Moment hierarchy for the transverse-field Ising antiferromagnet on the frustrated bilayer J₁–J₂ square lattice, J = (1, 1, 1, 1, 1), h = 5

Spins 1/2 with Pauli matrices X, Y, Z sit on the infinite frustrated bilayer J₁–J₂ square lattice. Its 2D cell has two sites (A1, A2), and A1(1,0) is A1 shifted by (1,0) cells. Each cell's 17 bonds form five symmetry classes:
class 1, J₁ = 1: A1–A1(1,0), A1–A1(0,1), A2–A2(1,0), A2–A2(0,1) (in a layer, making separate nets)
class 2, J₂ = 1: A1–A1(1,1), A1–A1(1,−1), A2–A2(1,1), A2–A2(1,−1) (in a layer, making separate nets)
class 3, J₃ = 1: A1–A2 (rungs, making dimers)
class 4, J₄ = 1: A1–A2(1,0), A1–A2(−1,0), A1–A2(0,1), A1–A2(0,−1) (diagonals between the layers, making separate nets)
class 5, J₅ = 1: A1–A2(1,1), A1–A2(1,−1), A1–A2(−1,1), A1–A2(−1,−1) (diagonals between the layers, making separate nets)
H = Σ J ZᵢZⱼ − h Σ Xᵢ counts each bond once, with h = 5. Bound the ground-state energy per site, e.

Bounds and proved ranges are rounded outwards (lower ends down, upper ends up). Gaps and percentages come from the printed numbers.

Let z₁, z₂, z₃, z₄, z₅ be the means of ⟨ZZ⟩ over each class and x that of ⟨X⟩ over the sites. Then e = 2z₁ + 2z₂ + 0.5 z₃ + 2z₄ + 2z₅ − 5x. A site's X term anticommutes with its half of its bonds, of norm 8.5. Their squares add, so e ≥ −√(5² + 8.5²) ≥ −9.8616.

Any state bounds e from above. These repeat a unit along the given cell vectors, perhaps with commuting or disjoint gates on top, so that interval arithmetic can evaluate them on the infinite lattice.
optimized unit | repeated by | e ≤
four unentangled spins | (1,0) (0,2) | −5.2857
four spins with 34 commuting gates exp(−iθSᶻSᶻ), one a bond, in local axes | (1,0) (0,2) | −5.3598
one 16-site cluster | (2,2) (2,−2) | −5.3280
one 16-site cluster joined by four 4-site gates | (2,2) (2,−2) | −5.3452

The matrix ⟨P†Q⟩ over any list of operators is positive semidefinite in every state. A ground state averaged over symmetries keeps its energy, so entries can be equated under translations and 16 point operations, and many vanish or coincide by spin symmetries and time reversal. Optimizing over the remaining entries, or moments, is a semidefinite program, whose dual certificate is verified in interval arithmetic. The list is centred on A1, with 1 included, and reach is the sum of an operator's sites' distances from the centre, in bonds. For example, with A1, A1(1,0), A1(1,1), A2 as sites 0 to 3, the matrix's real part includes
P \ Q | Z₀ | Z₁ | Z₂ | Z₃ | iY₀
Z₀ | 1 | z₁ | z₂ | z₃ | x
Z₁ | z₁ | 1 | z₁ | z₄ | 0
Z₂ | z₂ | z₁ | 1 | z₅ | 0
Z₃ | z₃ | z₄ | z₅ | 1 | 0
iY₀ | x | 0 | 0 | 0 | 1

rung | operators added (how many) | moments | e ≥ | relative gap to −5.3598 | seconds
1 | X, Y, Z to reach 1 (54); H's own bond strings to reach 1 (17) | 67 | −5.5460 | 3.5% | <0.1
2 | X, Y, Z to reach 2 (150); H's own bond strings to reach 2 (89) | 294 | −5.4554 | 1.8% | 0.2
3 | other Pauli strings on bonds to reach 1 (136) | 901 | −5.4219 | 1.2% | 1
4 | X, Y, Z to reach 4 (486); H's own bond strings to reach 3 (217) | 2803 | −5.3974 | 0.70% | 19

Starting from rung 3's −5.4219, each group of operators is either dropped or extended by one shell, and the extensions' gains were used to choose rung 4:
operators | e ≥ if dropped | next reach (how many) | moments | e ≥ if extended
X, Y, Z | −5.4900 | 3 (294) | 1421 | −5.4036
H's own bond strings | −5.4219 | 3 (217) | 1596 | −5.4218
other Pauli strings on bonds | −5.4554 | not run | – | –
Dropping X, Y, Z costs most, 0.0681 or 110% of that rung's gap. Of the extensions that were run, that of X, Y, Z gains most, 0.0183 or 29% of that rung's gap.

Rung 4 raises the −9.8616 found by hand to −5.3974, with a separate certificate that isn't printed. So −5.3974 ≤ e ≤ −5.3598, which is 0.0741 to 0.1117 below the unentangled state's −5.2857. Minimizing and maximizing a mean under rung 3 and e ≤ −5.3598 bounds it too.
symmetry-averaged mean | rung 4, uncertified | best trial state | proved range
z₁ | −0.023 | −0.016 | −0.083 to 0.025
z₂ | −0.389 | −0.408 | −0.588 to −0.148
z₃ | 0.361 | 0.379 | not run
z₄ | −0.023 | −0.016 | not run
z₅ | −0.389 | −0.408 | not run
x | 0.786 | 0.770 | 0.650 to 0.928
ZZ on A1–A1(2,0) (2 steps) | 0.366 | not run | 0.113 to 0.582
ZZ on A1–A1(2,1) (2 steps) | 0.010 | not run | −0.036 to 0.077
ZZ on A1–A1(3,0) (3 steps) | −0.012 | not run | −0.205 to 0.091
ZZ on A1–A1(3,1) (3 steps) | −0.349 | not run | not run
ZZ on A1–A1(4,0) (4 steps) | 0.347 | not run | not run

At other values of h, rung 3 and a state with commuting gates, its repeating unit and angles chosen afresh for each row, give these bounds, beside some of the rung's uncertified means:
h | e ≥ | e ≤ | relative gap | x | ZZ on A1–A1(2,0)
2 | −3.7910 | −3.7878 | 0.084% | 0.30 | 0.91
3 | −4.1686 | −4.1533 | 0.37% | 0.46 | 0.79
4 | −4.7114 | −4.6745 | 0.79% | 0.63 | 0.61
6 | −6.2874 | −6.2190 | 1.1% | 0.92 | 0.14
7 | −7.2343 | −7.1960 | 0.53% | 0.96 | 0.06
9 | −9.1822 | −9.1645 | 0.19% | 0.98 | 0.03